Closed-walk bounds for the Kitaev model on a modulated hyperoctagon lattice, K = (3, 1, 2)

Spins 1/2, with their three Pauli matrices Γ, sit on an infinite hyperoctagon lattice with a periodic pattern of couplings. Its 3D cell has eight sites (A1 to A6, B1, B2), and A6(0,1,0) is A6 shifted by (0,1,0) cells. Each cell's twelve bonds form three symmetry classes:
class 1, K₁ = 3: A1–A2, A3–A5, A4–A6 (making dimers)
class 2, K₂ = 1: A1–A3, A2–A6(0,1,0), A4–A5(1,0,1) (making dimers)
class 3, K₃ = 2: A1–B2(0,1,0), A2–B1, A3–B1(−1,0,0), A4–B1, A5–B2, A6–B2(0,0,1) (making three-arm stars)
A site uses a different Γ for each of its bonds in H = Σ K ΓᵢΓⱼ. Bound the ground-state energy per site, e, without assuming a flux sector.

Bounds are rounded outwards (lower ones down, upper ones up). Gaps come from the printed bounds.

Kitaev's mapping turns H into free Majorana fermions with conserved bond signs uᵢⱼ = −uⱼᵢ = ±1. For the best signs, e = −⟨|ε|⟩/2, averaged over the eigenvalues ε of Mᵢⱼ = iKuᵢⱼ. Row sums show |ε| ≤ 6. The moments μₙ = ⟨εⁿ⟩ count closed walks, and odd loops cancel against their reverses. Let w₁, w₂, w₃, w₄, w₅, w₆ be the mean product of iu around these loops, from −1 (π flux) to 1:
w₁: A1–A2–B1–A3(1,0,0)–A5(1,0,0)–A4(0,0,−1)–A6(0,0,−1)–B2–A5–A3, three decagons a cell
w₂: A1–A2–B1–A4–A6–B2(0,0,1)–A5(0,0,1)–A4(−1,0,0)–B1(−1,0,0)–A3, six decagons a cell
w₃: A1–A2–A6(0,1,0)–B2(0,1,1)–A1(0,0,1)–A3(0,0,1)–A5(0,0,1)–A4(−1,0,0)–B1(−1,0,0)–A3, three decagons a cell
w₄: A3–A5–B2–A6(0,0,−1)–A4(0,0,−1)–A5(1,0,0)–A3(1,0,0)–B1–A4–A6–B2(0,0,1)–A5(0,0,1)–A4(−1,0,0)–B1(−1,0,0), three 14-site loops a cell
w₅: A1–A2–B1–A4–A5(1,0,1)–A3(1,0,1)–B1(0,0,1)–A2(0,0,1)–A1(0,0,1)–A3(0,0,1)–A5(0,0,1)–A4(−1,0,0)–B1(−1,0,0)–A3, six 14-site loops a cell
w₆: A1–A3–B1(−1,0,0)–A4(−1,0,0)–A5(0,0,1)–A3(0,0,1)–A1(0,0,1)–B2(0,1,1)–A5(0,1,1)–A4(−1,1,0)–B1(−1,1,0)–A3(0,1,0)–A5(0,1,0)–B2(0,1,0), three 14-site loops a cell
With ΣK² = 14 at A1 and 12 at B1,
  μ₂ = 27/2
  μ₄ = 561/2
  μ₆ = 6663
  μ₈ = 339897/2
  μ₁₀ = 4528581 + 9720w₁ + 8640w₂ + 1080w₃
  μ₁₂ = 124273965 + 956448w₁ + 933120w₂ + 127008w₃
  μ₁₄ = 3483364734 + 59262840w₁ + 62270208w₂ + 9076536w₃ + 217728w₄ + 108864w₅ + 24192w₆

Cauchy–Schwarz gives e ≥ −√μ₂/2 ≥ −1.8372. An even polynomial that touches t = |ε| from above at 2 and 5 uses more:
  5900 + 2211t² − 68t⁴ + t⁶ − 6860t = (t − 2)²(t − 5)²(59 + 14t + t²) ≥ 0.
Averaging gives 6860⟨|ε|⟩ ≤ 46675/2 for any flux. So e ≥ −9335/5488 > −1.7010.

For a trial sector, take u = 1 along each bond as listed, but −1 on A1–A2 and A4–A6, repeated in every cell. Then w₁ = 1, w₂ = 1, w₃ = 1, w₄ = 1, w₅ = 1 and w₆ = 1, and this sector has μ₄ = 561/2 and μ₆ = 6663. Hölder's inequality gives e ≤ −√(μ₂³/μ₄)/2 ≤ −1.4808, and polynomials under |ε| of degree 8, 12, 16, 20 and 32 give −1.5888, −1.6206, −1.6320, −1.6414 and −1.6508. An uncertified band sum is −1.6562.

Any even polynomial above |ε| on [0, 6] bounds e from below once every loop is given its worst flux. A linear program picks one of each degree, and Sturm's theorem checks it. The last two columns describe the uncertified optimum, and like the gap they use the loop relations.
degree | loop types | e ≥ | with loop relations | relative gap to −1.6508 | touches at t | w₁, w₂, w₃, w₄
2 | 0 | −1.8372 | −1.8372 | 11% | 3.7 | –
4 | 0 | −1.7531 | −1.7531 | 6.2% | 3.0, 6.0 | –
6 | 0 | −1.7002 | −1.7002 | 3.0% | 2.2, 5.0 | –
8 | 0 | −1.6865 | −1.6865 | 2.2% | 1.9, 4.6, 6.0 | –
10 | 3 | −1.6763 | −1.6763 | 1.5% | 1.6, 4.0, 5.4 | 1, 1, 1
12 | 3 | −1.6708 | −1.6708 | 1.2% | 1.4, 3.6, 5.1, 6.0 | 1, 1, 1
14 | 6 | −1.6655 | −1.6655 | 0.89% | 1.1, 3.1, 4.7, 5.6 | 1, 1, 1, 1
16 | 21 | −1.6643 | −1.6630 | 0.74% | 1.0, 2.9, 4.5, 5.4, 6.0 | 1, 1, 1, 1
18 | 58 | −1.6627 | −1.6615 | 0.65% | 0.9, 2.7, 4.2, 5.1, 5.8 | 1, 1, 1, 1
20 | 118 | −1.6622 | −1.6607 | 0.60% | 0.9, 2.6, 4.0, 4.8, 5.6, 6.0 | 1, 1, 1, 1
The 3663 loop relations at degree 20 are among the linear inequalities that follow when two loops' signs fix that of a third.

The best lower bound is the table's entry for degree 20 with loop relations, from a separate polynomial that isn't printed. So −1.6607 ≤ e ≤ −1.6508. The 0.0099 between the bounds is too wide for this energy argument to fix the sign of w₁, w₂ or w₃. Only w₁, w₂ and w₃ were tested in this way.